Slicing a valley into transverse oscillators

A particle in two dimensions has H = −∇² + V with V = (x²/2 + 3)²(y − x/4)² (ħ²/2m = 1). E₀ is its lowest energy. Bound E₀ from below by solving for y at fixed x, and from above by a trial state.

Bounds are rounded outwards (lower ones down, upper ones up). Gaps and percentages come from the rounded numbers as printed.

At fixed x the y oscillator has energy at least x²/2 + 3. So E₀ is at least the lowest level of a particle on the line, for which now V = x²/2 + 3. That confines, though the valley's floor is flat. Its ground state is even, so work on x > 0. For real W(x), integrating ‖ψ′ + Wψ‖² by parts gives H = A†A + U, with A = d/dx + W and U = V + W′ − W² (W(0) = 0 leaves no boundary term). As A†A ≥ 0, E₀ ≥ inf U, and a number lies under U if the difference can be written with no negative term.

With W = ax, U = (1/2 − a²)x² + a + 3, and inf U is largest near a = 0.707. For W = 7x/10,
  W′ = 7/10 and W² = 49x²/100
  U = x²/100 + 37/10
  U − 37/10 = x²/100 ≥ 0
so E₀ ≥ 37/10 = 3.7.

Upper bound, in the plane. Under ψ², let x and y − κx/4 be independent Gaussians with variances α and β, and means 0. The Gaussian has ⟨H⟩ = 1/(4α) + 1/(4β) + κ²/(64β) + β(3α²/4 + 3α + 9) + (1 − κ)²(15α³/64 + 9α²/16 + 9α/16), and α = 3/5, β = 3/20 and κ = 9/10 give E₀ ≤ 5/12 + 5/3 + 27/320 + 3321/2000 + 189/32000 = 14723/3840 < 3.835.

So 3.700 ≤ E₀ ≤ 3.835, a gap of 3.6% of the zero-point energy. Numerically (uncertified) E₀ ≈ 3.8022. On the same scale the lower bound misses it by 2.7%, and the upper by 0.86%. The problem on the line has its level near 3.7071, so slicing causes 93% of the best lower bound's miss.